Which excitation classes a density-matrix bound needs: the nitronium ion (NO₂⁺) with N–O1 at 1.3 Å, (8e, 8o)

The model geometry is linear, with these bond lengths in Å: each N–O 1.11. From there N–O1 is set to 1.3 Å, the pieces moving rigidly. H is the Coulomb Hamiltonian of 8 electrons in the 8 natural orbitals of a ¹A₁ CASSCF/cc-pVDZ solution, with 7 inner orbitals (5 a₁, 1 b₁, 1 b₂) kept full. This finite model is defined by its integrals in double precision, and its lower bounds say nothing about the continuum.

Orbitals (C2v labels; main atomic weights):
1 (a₁): σ(N–O); N 2s 44%, O2 2p 34%
2 (a₁): σ(N–O); N 2p 37%, O1 2p 29%, O2 2p 25%
3 (b₁), 4 (b₂): π(N–O2); O2 2p 67%, N 2p 26%
5 (b₁), 6 (b₂): π*(N–O); N 2p 51%, O2 2p 29%
7 (a₁): σ*(N–O); N 2s 40%, O1 2p 31%
8 (a₁): σ*(N–O); N 2p 39%, O1 2p 23%, O2 2p 13%, non-valence 11%

The determinant Φ with occupations |22220000⟩ lies at −203.6284 hartree. E is H's lowest singlet eigenvalue, in millihartree (mEh) from there, and −E will be called the correlation energy. If operators are sorted by whether each index is filled or empty in Φ, which classes tighten the lower bound?

Energy bounds are rounded outwards (lower ones down, upper ones up). The gaps and percentages that follow come from the printed numbers.

⟨H⟩ is linear in the one- and two-electron density matrices (the moments), so its minimum under conditions that every state obeys is a lower bound, here certified in interval arithmetic. The minimizing moments are called the optimum. With annihilators a, occupations n = a†a and their total N, ⟨B†B⟩ ≥ 0 for any linear combination B of monomials aa (D), a†a† (Q) or a†a (G). For aaa (T1) or a†aa (T2), the three-electron terms cancel in ⟨B†B + BB†⟩ ≥ 0. The moments are spin-invariant, and obey the sum rules ⟨X(N − 8)⟩ = ⟨XS_z⟩ = 0 for X = 1 or a†a.

Full CI (492 ¹A₁ functions) gives a state Ψ with the leading weights |22220000⟩ 0.915, |22111100⟩ 0.019, |22022000⟩ 0.014, |22200200⟩ 0.014, |11220011⟩ 0.0050, |20220020⟩ 0.0035 and occupations 1.978, 1.969, 1.938, 1.938, 0.063, 0.063, 0.033, 0.018. Ψ proves E ≤ −189.463 and is numerically exact, so a lower bound's gap to that is its own slack. DQG gives E ≥ −207.40 in 0.09 s, a gap of 17.937 mEh, or 9.5% of the correlation energy.

Write o for an annihilator on the filled orbitals 1, 2, 3 and 4, and v for one on the empty 5, 6, 7 and 8. The column Φ has ⟨B†B⟩, or ⟨B†B + BB†⟩, in Φ for a monomial B on distinct spin orbitals. Moments are uncertified. Barring one class of monomials from the B of DQG gives:
class | monomials | Φ | E ≥ without it | factor on the gap
oo (D) | C(8,2) = 28 | 1 | −213.6 | ×1.35
ov (D) | 8×8 = 64 | 0 | −209.7 | ×1.13
vv (D) | C(8,2) = 28 | 0 | −214.1 | ×1.37
o†o† (Q) | C(8,2) = 28 | 0 | −215.0 | ×1.42
o†v† (Q) | 8×8 = 64 | 0 | −209.8 | ×1.13
v†v† (Q) | C(8,2) = 28 | 1 | −214.6 | ×1.40
o†o (G) | 8×8 = 64 | 0 | −388.5 | ×11.1
o†v (G) | 8×8 = 64 | 0 | −1140 | ×53.0
v†o (G) | 8×8 = 64 | 1 | −1122 | ×52.0
v†v (G) | 8×8 = 64 | 0 | −319.9 | ×7.27

Without vv, the optimum violates D, for example on orbitals 3 [π(N–O2)], 5 [π*(N–O)] and 8 [σ*(N–O)]. Take B₁ = a₃↓a₃↑, B₂ = a₅↓a₅↑ and B₃ = a₈↓a₈↑.
rounded mean of | Ψ | optimum
B₁†B₁ = n₃↑n₃↓ | 0.954 | 0.951
B₂†B₂ = n₅↑n₅↓ | 0.017 | 0.019
B₃†B₃ = n₈↑n₈↓ | 0.003 | 0.002
B₁†B₂ = a†₃↑a†₃↓a₅↓a₅↑ | −0.121 | −0.137
B₁†B₃ = a†₃↑a†₃↓a₈↓a₈↑ | −0.005 | −0.026
B₂†B₃ = a†₅↑a†₅↓a₈↓a₈↑ | 0.001 | −0.007
For B = B₁ + 4B₂ + 4B₃, the last column gives ⟨B†B⟩ = 0.951 + 16×0.019 + 16×0.002 − 8×0.137 − 8×0.026 − 32×0.007 = −0.241, against 0.298 in Ψ.

Without o†o†, the optimum violates Q, for example on orbitals 3 [π(N–O2)] and 5 [π*(N–O)]. Take B₁ = a†₅↑a†₅↓ and B₂ = a†₃↑a†₃↓.
rounded mean of | Ψ | optimum
B₁†B₁ = (1−n₅↑)(1−n₅↓) = 1 − n₅↑ − n₅↓ + n₅↑n₅↓ | 0.954 | 0.953
B₂†B₂ = (1−n₃↑)(1−n₃↓) = 1 − n₃↑ − n₃↓ + n₃↑n₃↓ | 0.017 | 0.012
B₁†B₂ = a₅↓a₅↑a†₃↑a†₃↓ = a†₃↑a†₃↓a₅↓a₅↑ | −0.121 | −0.137
In the last column the cross term's size exceeds the Cauchy–Schwarz limit √(0.953×0.012) = 0.107. For B = B₁ + 6B₂, ⟨B†B⟩ = 0.953 + 36×0.012 − 12×0.137 = −0.259, against 0.114 in Ψ.

Without o†v, the optimum violates G, for example on orbitals 3, 4 [π(N–O2)] and 5, 6 [π*(N–O)]. Take B₁ = a†₆↑a₄↑, B₂ = a†₆↓a₄↓ and B₃ = a†₃↑a₅↑.
rounded mean of | Ψ | optimum
B₁†B₁ = n₄↑(1−n₆↑) = n₄↑ − n₄↑n₆↑ | 0.967 | 0.844
B₂†B₂ = n₄↓(1−n₆↓) = n₄↓ − n₄↓n₆↓ | 0.967 | 0.844
B₃†B₃ = (1−n₃↑)n₅↑ = n₅↑ − n₃↑n₅↑ | 0.029 | 0.154
B₁†B₂ = a†₄↑a₆↑a†₆↓a₄↓ = −a†₄↑a†₆↓a₆↑a₄↓ | 0.012 | 0.006
B₁†B₃ = a†₄↑a₆↑a†₃↑a₅↑ = a†₃↑a†₄↑a₆↑a₅↑ | −0.054 | −0.352
B₂†B₃ = a†₄↓a₆↓a†₃↑a₅↑ = a†₃↑a†₄↓a₆↓a₅↑ | −0.080 | −0.352
For B = B₁ + B₂ + 2B₃, the last column gives ⟨B†B⟩ = 0.844 + 0.844 + 4×0.154 + 2×0.006 − 4×0.352 − 4×0.352 = −0.500, against 1.538 in Ψ.

Now add one three-index class to DQG. An eigenvalue is the least value of a condition's mean square over B with coefficients of norm 1, here at the DQG optimum (– if above −10⁻⁵).
class | monomials | Φ | eigenvalue | E ≥ | gap closed
ooo (T1) | C(8,3) = 56 | 1 | – | −207.40 | 0%
oov (T1) | C(8,2)×8 = 224 | 0 | −0.0054 | −202.84 | 25%
ovv (T1) | 8×C(8,2) = 224 | 0 | −0.0064 | −203.52 | 22%
vvv (T1) | C(8,3) = 56 | 1 | – | −207.40 | 0%
o†oo (T2) | 8×C(8,2) = 224 | 0 | −0.0024 | −207.10 | 1.7%
o†ov (T2) | 8×8×8 = 512 | 0 | −0.0061 | −203.02 | 24%
o†vv (T2) | 8×C(8,2) = 224 | 1 | – | −207.40 | 0%
v†oo (T2) | 8×C(8,2) = 224 | 1 | – | −207.40 | 0%
v†ov (T2) | 8×8×8 = 512 | 0 | −0.0045 | −203.60 | 21%
v†vv (T2) | 8×C(8,2) = 224 | 0 | −0.00078 | −207.39 | 0.1%

Within oov, the DQG optimum violates T1, for example on orbitals 1 [σ(N–O)], 3 [π(N–O2)] and 5 [π*(N–O)]. Take B₁ = a₅↑a₁↓a₁↑ and B₂ = a₅↑a₃↓a₃↑ (braces are anticommutators).
rounded mean of | Ψ | DQG
{B₁†, B₁} = n₁↑n₁↓n₅↑ + (1−n₁↑)(1−n₁↓)(1−n₅↑) = 1 − n₁↑ − n₁↓ − n₅↑ + n₁↑n₁↓ + n₁↑n₅↑ + n₁↓n₅↑ | 0.0306 | 0.0294
{B₂†, B₂} = n₃↑n₃↓n₅↑ + (1−n₃↑)(1−n₃↓)(1−n₅↑) | 0.0013 | −0.0007
{B₁†, B₂} = [n₅↑ + (1−n₅↑)]a†₁↑a†₁↓a₃↓a₃↑ = a†₁↑a†₁↓a₃↓a₃↑ | 0.0039 | 0.0080
The last column's −0.0007 for B₂ is already impossible, and the cross term makes it worse. For B = B₁ − 3B₂, ⟨B†B + BB†⟩ = 0.0294 − 9×0.0007 − 6×0.0080 = −0.0249, against 0.0189 in Ψ. Alone, this 2×2 block gives E ≥ −207.34, closing 0.3% of the gap.

Two classes in the same B also bring their cross terms. The best six of the 21 pairs within T1 or T2:
pair | their separate shares | E ≥ | gap closed
o†ov with v†vv | 24% and 0.1% | −199.30 | 45%
oov with ovv | 25% and 22% | −199.54 | 44%
o†oo with v†ov | 1.7% and 21% | −199.66 | 43%
o†ov with v†ov | 24% and 21% | −200.22 | 40%
oov with vvv | 25% and 0% | −200.86 | 36%
o†ov with v†oo | 24% and 0% | −200.93 | 36%

Across o†ov and v†vv, the DQG optimum violates T2, for example on orbitals 2 [σ(N–O)], 3 [π(N–O2)], 5 [π*(N–O)] and 7, 8 [σ*(N–O)]. Take B₁ = a†₅↓a₈↑a₇↑, B₂ = a†₃↓a₇↑a₂↑ and B₃ = a†₃↓a₈↑a₂↑.
rounded mean of | Ψ | DQG
{B₁†, B₁} = (1−n₅↓)n₇↑n₈↑ + n₅↓(1−n₇↑)(1−n₈↑) = n₅↓ − n₅↓n₇↑ − n₅↓n₈↑ + n₇↑n₈↑ | 0.0272 | 0.0296
{B₂†, B₂} = n₂↑(1−n₃↓)n₇↑ + (1−n₂↑)n₃↓(1−n₇↑) | 0.0077 | 0.0057
{B₃†, B₃} = n₂↑(1−n₃↓)n₈↑ + (1−n₂↑)n₃↓(1−n₈↑) | 0.0077 | 0.0034
{B₁†, B₂} = −[n₇↑ + (1−n₇↑)]a†₃↓a†₈↑a₅↓a₂↑ = −a†₃↓a†₈↑a₅↓a₂↑ | −0.0059 | −0.0068
{B₁†, B₃} = [n₈↑ + (1−n₈↑)]a†₃↓a†₇↑a₅↓a₂↑ = a†₃↓a†₇↑a₅↓a₂↑ | −0.0081 | −0.0111
{B₂†, B₃} = [n₂↑(1−n₃↓) − (1−n₂↑)n₃↓]a†₇↑a₈↑ = (n₂↑ − n₃↓)a†₇↑a₈↑ | −0.0022 | −0.0024
For B = B₁ + B₂ + 2B₃, the last column gives ⟨B†B + BB†⟩ = 0.0296 + 0.0057 + 4×0.0034 − 2×0.0068 − 4×0.0111 − 4×0.0024 = −0.0187, against 0.0127 in Ψ. Alone, this 3×3 block gives E ≥ −207.27, closing 0.7% of the gap.

Across o†oo and v†ov, the DQG optimum violates T2, for example on orbitals 3, 4 [π(N–O2)] and 5, 6 [π*(N–O)]. Take B₁ = a†₃↓a₄↓a₄↑ and B₂ = a†₅↑a₆↑a₄↑.
rounded mean of | Ψ | DQG
{B₁†, B₁} = (1−n₃↓)n₄↑n₄↓ + n₃↓(1−n₄↑)(1−n₄↓) = n₃↓ − n₃↓n₄↑ − n₃↓n₄↓ + n₄↑n₄↓ | 0.0344 | 0.0396
{B₂†, B₂} = n₄↑(1−n₅↑)n₆↑ + (1−n₄↑)n₅↑(1−n₆↑) | 0.0031 | 0.0014
{B₁†, B₂} = [n₄↑ + (1−n₄↑)]a†₄↓a†₅↑a₆↑a₃↓ = a†₄↓a†₅↑a₆↑a₃↓ | −0.0069 | −0.0106
In the last column the cross term's size exceeds the Cauchy–Schwarz limit √(0.0396×0.0014) = 0.0074. For B = B₁ + 3B₂, ⟨B†B + BB†⟩ = 0.0396 + 9×0.0014 − 6×0.0106 = −0.0114, against 0.0209 in Ψ. Alone, this 2×2 block gives E ≥ −207.35, closing 0.3% of the gap.

From the best pair, classes are added according to the eigenvalue that they expose at the last optimum.
added | eigenvalue | spin-adapted operators | E ≥ | gap over −E | DQG gap closed | seconds
o†ov, v†vv | −0.0067 | 280 | −199.30 | 5.2% | 45% | 0.2
v†oo | −0.0046 | 368 | −195.96 | 3.4% | 64% | 0.3
v†ov | −0.0018 | 560 | −193.41 | 2.1% | 78% | 0.6
o†oo | −0.0010 | 648 | −191.49 | 1.1% | 89% | 0.8
o†vv | −0.00018 | 736 | −190.726 | 0.67% | 93% | 1
ooo, oov, ovv, vvv | not calculated | 960 | −190.725 | 0.67% | 93% | 1.2

With 29% of the operators, o†ov and v†vv bring 49% of what all of T1 and T2 bring.